When does the tail 1/r⁴ + 4/r⁵ outside a hard core first bind in the s wave? Pointwise and averaged bounds

Take H = −∇² − g v(r) (ħ = 1, mass ½) in the continuum in three dimensions, with v(r) = 1/r⁴ + 4/r⁵ outside a hard core at r = 1, where the wavefunction vanishes. Bound states with ℓ = 0 appear at g = g₁, g₂, …. Write the radial function at zero energy as f/r, and bound g₁ by iterating from f₀ = 1. Compare the start 1 − 1/r², and the case of ℓ = 1.

Bounds are rounded outwards (lower ones down, upper ones up), and Temple's parameter ρ is rounded down. Errors and gaps come from the printed numbers.

Let h = Gf be the bounded solution of −h″ = v f with h(1) = 0. G has a positive kernel and eigenvalues 1/gⱼ, so g₁ lies between the extremes of f/Gf for any positive f (Collatz–Wielandt). Put fₙ₊₁ = Gfₙ.

v f₀ = 1/r⁴ + 4/r⁵
f₁ = 1/2 − 1/(6r²) − 1/(3r³)
f₀/f₁ has its minimum 1/(1/2) = 2 at r = ∞, and diverges at r = 1. Indeed f₀ − 2f₁ = z²(1 + 2z)/3 ≥ 0, with z = 1/r.
v f₁ = 1/(2r⁴) + 2/r⁵ − 1/(6r⁶) − 1/r⁷ − 4/(3r⁸)
f₂ = 89/504 − 1/(12r²) − 1/(6r³) + 1/(120r⁴) + 1/(30r⁵) + 2/(63r⁶)
f₁/f₂ has its minimum (1/2)/(89/504) = 252/89 ≈ 2.8315 at r = ∞, and has its maximum, from the slopes, (4/3)/(29/105) = 140/29 ≈ 4.8276 at r = 1. Indeed f₁ − (252/89)f₂ = z²(1 − z)(185 + 555z + 492z² + 240z³)/2670 ≥ 0, with z = 1/r.
v f₂ = 89/(504r⁴) + 89/(126r⁵) − 1/(12r⁶) − 1/(2r⁷) − 79/(120r⁸) + 1/(15r⁹) + 52/(315r¹⁰) + 8/(63r¹¹)
f₃ = 857/15120 − 89/(3024r²) − 89/(1512r³) + 1/(240r⁴) + 1/(60r⁵) + 79/(5040r⁶) − 1/(840r⁷) − 13/(5670r⁸) − 4/(2835r⁹)
f₂/f₃ has its minimum (89/504)/(857/15120) = 2670/857 ≈ 3.1155 at r = ∞, and has its maximum, from the slopes, (29/105)/(229/2835) = 783/229 ≈ 3.4192 at r = 1. Then f₄ is found in the same way, but not written out.

G is symmetric, so aᵢ₊ⱼ = ∫₁^∞ v fᵢ fⱼ dr depends only on i + j, and each aₖ/aₖ₊₁ is a Rayleigh quotient above g₁.
a₀ = 1/3 + 1 = 4/3 ≈ 1.333333
a₁ = 1/6 + 1/2 − 1/30 − 1/6 − 4/21 = 29/105 ≈ 0.2761905, a₀/a₁ = 140/29 ≈ 4.827586
a₂ = 89/1512 + 89/504 − 1/60 − 1/12 − 79/840 + 1/120 + 52/2835 + 4/315 = 229/2835 ≈ 0.08077601, a₁/a₂ = 783/229 ≈ 3.419214
a₃ = 7796/315315 ≈ 0.02472448, a₂/a₃ = 229229/70164 ≈ 3.267046
a₄ = 975224/127702575 ≈ 0.007636682, a₃/a₄ = 789345/243806 ≈ 3.237595

Temple's inequality needs a number ρ ≤ g₂. Here Tr G = ∫₁^∞ r v (1 − 1/r) dr = 1/2 = 0.5, so g₁ ≤ a₁/a₂ ≤ 3.42 gives g₂ ≥ 1/(1/2 − 1/3.42) ≥ 4.81. With ρ = 4.81, g₁ ≥ (ρaₖ₊₁ − aₖ)/(ρaₖ₊₂ − aₖ₊₁) if the numerator is positive, and k = 2 gives about 0.0381487/0.0120080. The row for fₙ gives the extremes of fₙ₋₁/fₙ, and then Temple's lower and Rayleigh's upper bound from the unrounded moments up to a₂ₙ, each pair with its relative gap.

iterate | least ratio | greatest | gap/g₁ | Temple | Rayleigh | gap/g₁
f₁ | 2.00 | none | open | none | 3.42 | open
f₂ | 2.83 | 4.83 | 62% | 3.176 | 3.2376 | 1.9%
f₃ | 3.11 | 3.42 | 9.6% | 3.2264 | 3.22953 | 0.097%
f₄ | 3.199 | 3.268 | 2.1% | 3.22890 | 3.229082 | 0.0056%

A validated node count gives 3.2290542 < g₁ < 3.2290543, and g₂ ≈ 13.42. Measured from the middle of that interval, the last step divided the least ratio's error by 4.0 and Rayleigh's by 17. Knowing g₂ ≥ 13.4 would raise Temple's bound at f₂ to 3.22821, and cut its error from 1.6% to 0.026%.

Starting instead from f₀ = 1 − 1/r²:
v f₀ = 1/r⁴ + 4/r⁵ − 1/r⁶ − 4/r⁷
f₁ = 19/60 − 1/(6r²) − 1/(3r³) + 1/(20r⁴) + 2/(15r⁵)
f₀/f₁ has an interior minimum just above 3.09 at r ≈ 2.7, and has its maximum, from the slopes, 2/(7/15) = 30/7 ≈ 4.2857 at r = 1.
v f₁ = 19/(60r⁴) + 19/(15r⁵) − 1/(6r⁶) − 1/r⁷ − 77/(60r⁸) + 1/(3r⁹) + 8/(15r¹⁰)
f₂ = 94/945 − 19/(360r²) − 19/(180r³) + 1/(120r⁴) + 1/(30r⁵) + 11/(360r⁶) − 1/(168r⁷) − 1/(135r⁸)
f₁/f₂ has its minimum (19/60)/(94/945) = 1197/376 ≈ 3.1835 at r = ∞, and has its maximum, from the slopes, (7/15)/(151/1080) = 504/151 ≈ 3.3377 at r = 1. Indeed f₁ − (1197/376)f₂ = z²(1 − z)(61 + 183z + 1242z² + 2470z³ − 1919z⁴ − 1064z⁵)/45120 ≥ 0, with z = 1/r.
a₀ = 1/3 + 1 − 2/5 − 4/3 + 1/7 + 1/2 = 17/70 ≈ 0.2428571
a₁ = 19/180 + 19/60 − 29/300 − 17/45 − 67/420 + 1/6 + 109/540 − 1/30 − 8/165 = 15583/207900 ≈ 0.07495430, a₀/a₁ = 50490/15583 ≈ 3.240069
a₂ = 250769/10810800 ≈ 0.02319616, a₁/a₂ = 810316/250769 ≈ 3.231324
So a₁/a₂ gives g₁ ≤ 3.2314, an error of 0.073% instead of 5.9%, and f₁/f₂ lies between 3.183 and 3.34, a gap of 4.9% instead of 62%.

For ℓ = 1, the radial function is f/r², −h″ + 2h′/r = v f with h(1) = 0, and aᵢ₊ⱼ = ∫₁^∞ v fᵢ fⱼ dr/r². From f₀ = 1:
v f₀ = 1/r⁴ + 4/r⁵
f₁ = 29/90 − 1/(10r²) − 2/(9r³)
f₀/f₁ has its minimum 1/(29/90) = 90/29 ≈ 3.1034 at r = ∞, and diverges at r = 1. Indeed f₀ − (90/29)f₁ = z²(9 + 20z)/29 ≥ 0, with z = 1/r.
v f₁ = 29/(90r⁴) + 58/(45r⁵) − 1/(10r⁶) − 28/(45r⁷) − 8/(9r⁸)
f₂ = 4643/68040 − 29/(900r²) − 29/(405r³) + 1/(280r⁴) + 7/(450r⁵) + 4/(243r⁶)
f₁/f₂ has its minimum (29/90)/(4643/68040) = 21924/4643 ≈ 4.7219 at r = ∞, and has its maximum, from the slopes, (13/15)/(2507/28350) = 24570/2507 ≈ 9.8006 at r = 1. Indeed f₁ − (21924/4643)f₂ = z²(1 − z)(108963 + 351103z + 315868z² + 162400z³)/2089350 ≥ 0, with z = 1/r.
a₀ = 1/5 + 2/3 = 13/15 ≈ 0.8666667
a₁ = 29/450 + 29/135 − 1/70 − 7/90 − 8/81 = 2507/28350 ≈ 0.08843034, a₀/a₁ = 24570/2507 ≈ 9.800558
a₂ = 191867/14033250 ≈ 0.01367231, a₁/a₂ = 1240965/191867 ≈ 6.467840
a₃ ≈ 0.0022634193, a₂/a₃ ≈ 6.040557
a₄ ≈ 0.00038112775, a₃/a₄ ≈ 5.938742
Tr G² = 2777/85050 ≈ 0.032651 and g₁ ≤ a₁/a₂ ≤ 6.468 allow ρ = 10.6. Temple's quotient at f₂ is about 0.0103199/0.00177653, so the moments give 5.809 ≤ g₁ ≤ 5.939, while f₁/f₂ lies between 4.72 and 9.81. These gaps are 2.2% and 86% of the node count's g₁ ≈ 5.898.